Weighted clusters for a Kitaev–Heisenberg–Γ-type model on the hyperhoneycomb lattice, K = (1, 1, 1), J = 0.3, Γ = 1

Spins 1/2 with Pauli matrices σ = (X, Y, Z) sit on the infinite hyperhoneycomb lattice (the three-coordinated net (10,3)-b). Its 3D cell has eight sites (A1 to A4, B1 to B4), and A2(0,−1,0) is A2 shifted by (0,−1,0) cells. Each cell's twelve bonds form three symmetry classes:
class 1, K₁ = 1: x-bonds A1–B1, A2–B3, A3–B2, A4–B4 (making dimers)
class 2, K₂ = 1: y-bonds A1–A2(0,−1,0), A3–A4(0,−1,0); z-bonds A1–A2, A3–A4 (making chains)
class 3, K₃ = 1: y-bonds B1–B2, B3–B4(−1,0,−1); z-bonds B1–B2(−1,0,0), B3–B4(0,0,−1) (making chains)
H = Σ K σᵞᵢσᵞⱼ + J Σ σᵢ·σⱼ + Γ Σ (σᵅᵢσᵝⱼ + σᵝᵢσᵅⱼ) counts each bond once, with J = 0.3 and Γ = 1. Here γ is the bond's own axis, and α and β are the other two. Bound the ground-state energy per site, e.

Bounds are rounded outwards (lower ones down, upper ones up). Unless stated otherwise, gaps and percentages come from the printed numbers.

Let k₁, k₂, k₃ be the means of ⟨σᵞσᵞ⟩ over each class, c₁, c₂, c₃ those of ⟨σ·σ⟩ over each class and g₁, g₂, g₃ those of ⟨σᵅσᵝ + σᵝσᵅ⟩ over each class. Then e = 0.5 k₁ + 0.5 k₂ + 0.5 k₃ + 0.15 c₁ + 0.15 c₂ + 0.15 c₃ + 0.5 g₁ + 0.5 g₂ + 0.5 g₃. A symmetry that permutes the bonds' axes permutes X, Y and Z with them, by a rotation that includes time reversal if the permutation is odd. One bond is diagonal in Bell states, with levels −1.9, −0.7, −0.7, 3.3. Term by term, e ≥ −(3/2) × 1.9 = −2.8500.

Any state bounds e from above. These repeat a unit along the given cell vectors, perhaps with commuting or disjoint gates on top, so that interval arithmetic can evaluate them on the infinite lattice.
optimized unit | repeated by | e ≤
eight unentangled spins | (1,0,0) (0,1,0) (0,0,1) | −1.95 + 10⁻⁶
eight spins with 12 commuting gates exp(−iθSᶻSᶻ), one a bond, in local axes | (1,0,0) (0,1,0) (0,0,1) | −2.0009
one 16-site cluster | (1,0,0) (0,2,0) (0,0,1) | −1.9855
one 16-site cluster joined by four 4-site gates | (2,0,0) (1,0,−1) (0,1,0) | −2.0031

For Anderson's cluster bound, spread one cell's total couplings, 4 for k₁, 4 for k₂, 4 for k₃, 1.2 for c₁, 1.2 for c₂, 1.2 for c₃, 4 for g₁, 4 for g₂ and 4 for g₃, over the matching terms in a cluster, to make an operator W. Averaged over its symmetry copies, ⟨W⟩ = 8e in the ground state, so e ≥ λ/8 for its lowest eigenvalue λ. The weights can be tuned, and other terms added with weights that cancel over equivalent places, since neither changes that average. These are three of 16 clusters tried with tuned weights, each the best trade-off of bound and simplicity in its size range, except II, picked as a weaker contrast:
I, A1 with its three neighbours and four further sites: A1, B1, A2, A2(0,−1,0), B2, B2(−1,0,0), A3, A3(−1,0,0)
II, a class-3 bond with its four neighbours and two further sites: B1, B2, A1, A3, B1(1,0,0), B2(−1,0,0), A2(0,−1,0), A4(0,−1,0)
III, A1 with its three neighbours and six further sites: A1, B1, A2, A2(0,−1,0), B2, B2(−1,0,0), B3, B3(0,−1,0), B1(1,0,0), B1(−1,0,0)

The table has certified lower bounds on e, with the number of free weights in brackets. The gap is from a row's best bound to the best trial state's energy, relative to that energy's magnitude, 2.0031.
cluster | sites | bonds by class | equal weights | tuned weights | added pair terms | gap | seconds
I | 8 | 3+2+2 | −2.0698 | −2.0327 (3) | −2.0240 (29) | 1.0% | 2
II | 8 | 2+2+3 | −2.0973 | −2.0815 (3) | −2.0733 (30) | 3.5% | 0.8
III | 10 | 3+2+4 | −2.0742 | −2.0263 (6) | −2.0123 (58) | 0.46% | 24
On III, tuned weights close 67% of the gap from −2.0742 and added pair terms 20%.

Number the sites of I from 1 to 8. Each row's terms share its weight evenly.
for | terms | equal weight | mean in a ground state of that W | tuned weight
k₁ | 1–2 | 4/3 | −0.323 | 4.1
k₁ | 5–7, 6–8 | 8/3 | −0.564 | −0.1
k₂ | 1–3, 1–4 | 4 | −0.528 | 4
k₃ | 2–5, 2–6 | 4 | −0.454 | 4
c₁ | 1–2 | 0.4 | −0.915 | 0.9
c₁ | 5–7, 6–8 | 0.8 | −1.681 | 0.3
c₂ | 1–3, 1–4 | 1.2 | −1.556 | 1.2
c₃ | 2–5, 2–6 | 1.2 | −1.311 | 1.2
g₁ | 1–2 | 4/3 | −0.571 | 4.1
g₁ | 5–7, 6–8 | 8/3 | −0.408 | −0.1
g₂ | 1–3, 1–4 | 4 | −0.433 | 4
g₃ | 2–5, 2–6 | 4 | −0.490 | 4
Equal weights let k₁ be −0.564 on 5–7 but −0.323 on the equivalent 1–2. Tuning gives these two terms the weights −0.050 and 4.1, and both means become −0.425 in a mixture of the tuned W's lowest states. With these rounded weights, interval Cholesky factorization proves W ≥ −16.2627, so e ≥ −2.0329. The table's −2.0327 comes from a separate certificate, with the weights tuned to seven decimals.

That optimum still tells apart operators that the lattice makes equivalent. Added terms equalize the sets (a), (b) and (c) in turn, each the best of up to four tried, using four of the 26 further free weights.
set | added terms | mean just before its turn | weight
(a) | X₁Y₆, X₁Z₅ | 0.295 | −0.56
(a) | Z₂X₇, Y₂X₈ | 0.349 | 0.56
(b) | X₁Y₅, X₁Z₆ | 0.254 | −0.35
(b) | Y₂X₇, Z₂X₈ | 0.314 | 0.35
(c) | Y₁X₂, Z₁X₂ | −0.244 | 0.26
(c) | X₅Y₇, X₆Z₈ | −0.301 | −0.14
(c) | X₅Z₇, X₆Y₈ | −0.284 | −0.12
The twelve earlier weights are now 2.98, 1.02, 4, 4, 1.19, 0.01, 1.2, 1.2, 3.81, 0.19, 4, 4. With this rounding, W ≥ −16.2341, so e ≥ −2.0293, a gain of 0.0036. With unrounded weights, the three steps bring 45.5%, 31.7% and 22.8% of the gain. The table's −2.0240 comes from a separate certificate, with all 29 free weights tuned to seven decimals.

The best lower bound is the table's entry for III with added pair terms, whose certificate isn't printed. So −2.0123 ≤ e ≤ −2.0031, which is 0.0531 to 0.0623 below the unentangled state's −1.95. Diagonalizing 16 sites with periods (1,1,0) (1,−1,0) (0,0,1) gives an uncertified −2.0060.
uncertified mean | optimum of cluster III | best trial state | difference × coefficient in e
k₁ | −0.4098 | −0.4042 | 0.0028
k₂ | −0.4235 | −0.4010 | 0.0113
k₃ | −0.4149 | −0.4025 | 0.0062
c₁ | −1.2144 | −1.2098 | 0.0007
c₂ | −1.2516 | −1.2012 | 0.0076
c₃ | −1.2353 | −1.2046 | 0.0046
g₁ | −0.5602 | −0.5705 | −0.0052
g₂ | −0.5501 | −0.5722 | −0.0111
g₃ | −0.5555 | −0.5712 | −0.0079
The last column adds up to 0.0090, which differs from cluster III's gap of 0.0092 owing to rounding.

Retuning cluster I, without added terms, at other values of Γ gives these bounds, beside some of its uncertified means:
Γ | e ≥ | g₁ | g₂ | g₃
0.25 | −1.6073 | −0.21 | −0.20 | −0.19
0.5 | −1.7083 | −0.38 | −0.31 | −0.31
0.75 | −1.8531 | −0.47 | −0.42 | −0.42
1.25 | −2.2420 | −0.59 | −0.60 | −0.60
1.5 | −2.4765 | −0.62 | −0.67 | −0.67
2 | −3.0083 | −0.64 | −0.84 | −0.81
Used as a trial state at another Γ, the original ground state has energy e + (0.5 g₁ + 0.5 g₂ + 0.5 g₃)(Γ − 1), which can't be below that row's bound. Since e ≤ −2.0031, Γ = 1.5 gives 0.5 g₁ + 0.5 g₂ + 0.5 g₃ ≥ (−2.4765 + 2.0031)/0.5 ≥ −0.947 and Γ = 0.75 gives 0.5 g₁ + 0.5 g₂ + 0.5 g₃ ≤ (−1.8531 + 2.0031)/(−0.25) ≤ −0.600.